Casimir bounds for a Heisenberg magnet on an infinite sawtooth chain

Site i has spin sᵢ and spin vector Sᵢ (ħ = 1). H is the sum of h over all shifts of the site numbers by multiples of 2. Enclose the ground-state energy per cell, e₀, for
  (a) h = 3S₁·S₂ + S₁·S₃ + S₂·S₃, with all spins 1/2
  (b) h = 2S₁·S₂ + S₁·S₃ + 2S₂·S₃, with all spins 1/2
  (c) h = 3S₁·S₂ + S₁·S₃ + S₂·S₃, with spin 1/2 on site 1; 1 on site 2

Bounds are rounded outwards (lower ones down, upper ones up). Percentages come from the rounded numbers as printed.

(a) Giving each term its own lowest eigenvalue, e₀ ≥ −15/4. Larger blocks can do better, and the addition of angular momenta solves some of them. Translates of a term count as the same term.

If the spins of two groups of sites add up to p ≥ q, the scalar product of their spin vectors is at least −q(p + 1). Allowing stars (a site with some of its neighbours), write h as the sum of the left sides in
  2S₁·S₂ ≥ −2·(1/2)·(3/2) = −3/2
  (1/2)S₃·(S₂ + S₄) ≥ −(1/2)·(1/2)·2 = −1/2
  (1/2)S₃·(S₁ + S₂ + S₄ + S₅) ≥ −(1/2)·(1/2)·3 = −3/4
The shared terms add up: 2 + 1/2 + 1/2 = 3 for S₁·S₂; 1/2 + 1/2 = 1 for S₂·S₃; (1/2)·2 = 1 for S₁·S₃. So e₀ ≥ −11/4 = −2.75.

Over all pairs of a group with total spin S, Σ Sᵢ·Sⱼ = [S(S+1) − Σ sᵢ(sᵢ+1)]/2. Allowing fully connected groups, write h as the sum of the left sides in
  2S₁·S₂ ≥ −3/2
  S₁·S₂ + S₁·S₃ + S₂·S₃ ≥ (3/4 − 3·(3/4))/2 = −3/4
Here 2 + 1 = 3 for S₁·S₂. So e₀ ≥ −9/4 = −2.25.

For an upper bound, take the state, repeated every two sites, with
  the singlet S₁·S₂ = −3/4
A bond between separate factors of the state gives ⟨Sᵢᶻ⟩⟨Sⱼᶻ⟩. This gives ⟨h⟩ = 3·(−3/4) = −9/4 = −2.25. The bounds meet, so e₀ = −9/4 = −2.25.

(b) Term by term, e₀ ≥ −15/4.

Allowing stars, write h as the sum of the left sides in
  (3/2)S₃·(S₂ + S₄) ≥ −(3/2)·(1/2)·2 = −3/2
  (1/2)S₃·(S₁ + S₂ + S₄ + S₅) ≥ −3/4
Here 3/2 + 1/2 = 2 for S₂·S₃, S₁·S₂; (1/2)·2 = 1 for S₁·S₃. So e₀ ≥ −9/4 = −2.25.

Allowing fully connected groups, write h as the sum of the left sides in
  S₃·(S₂ + S₄) ≥ −(1/2)·2 = −1
  S₁·S₂ + S₁·S₃ + S₂·S₃ ≥ −3/4
Here 1 + 1 = 2 for S₂·S₃, S₁·S₂. So e₀ ≥ −7/4 = −1.75.

For an upper bound, take the state, repeated every two sites, with
  the singlet S₂·S₃ = −3/4
This gives ⟨h⟩ = 2·(−3/4) = −3/2 = −1.5.

Hence −1.75 ≤ e₀ ≤ −1.5, a gap of 17% of the trial energy's depth below the spectrum's mean (at 0). A ring of 12 sites gives −1.619 (uncertified).

(c) Term by term, e₀ ≥ −19/4.

Allowing stars, write h as the sum of the left sides in
  2S₁·S₂ ≥ −2·(1/2)·2 = −2
  (1/2)S₃·(S₂ + S₄) ≥ −3/4
  (1/2)S₃·(S₁ + S₂ + S₄ + S₅) ≥ −(1/2)·(1/2)·4 = −1
Here 2 + 1/2 + 1/2 = 3 for S₁·S₂; 1/2 + 1/2 = 1 for S₂·S₃; (1/2)·2 = 1 for S₁·S₃. So e₀ ≥ −15/4 = −3.75. Allowing fully connected groups gains nothing.

For an upper bound, take the state, repeated every two sites, with
  S₂ and S₁ coupled to spin 1/2 up, with scalar product −1 and ⟨S₁ᶻ⟩ = −1/6, ⟨S₂ᶻ⟩ = 2/3
The moments follow from a rule: if spins p and q are coupled to total spin S with Sᶻ = S, the first has the mean z component [S(S+1) + p(p+1) − q(q+1)]/(2S + 2). This gives ⟨h⟩ = 3·(−1) + (−1/6)·(−1/6) + (2/3)·(−1/6) = −37/12 ≤ −3.0833.

Hence −3.75 ≤ e₀ ≤ −3.0833, a gap of 22% of the trial energy's depth below the spectrum's mean (at 0). A ring of 8 sites gives −3.137.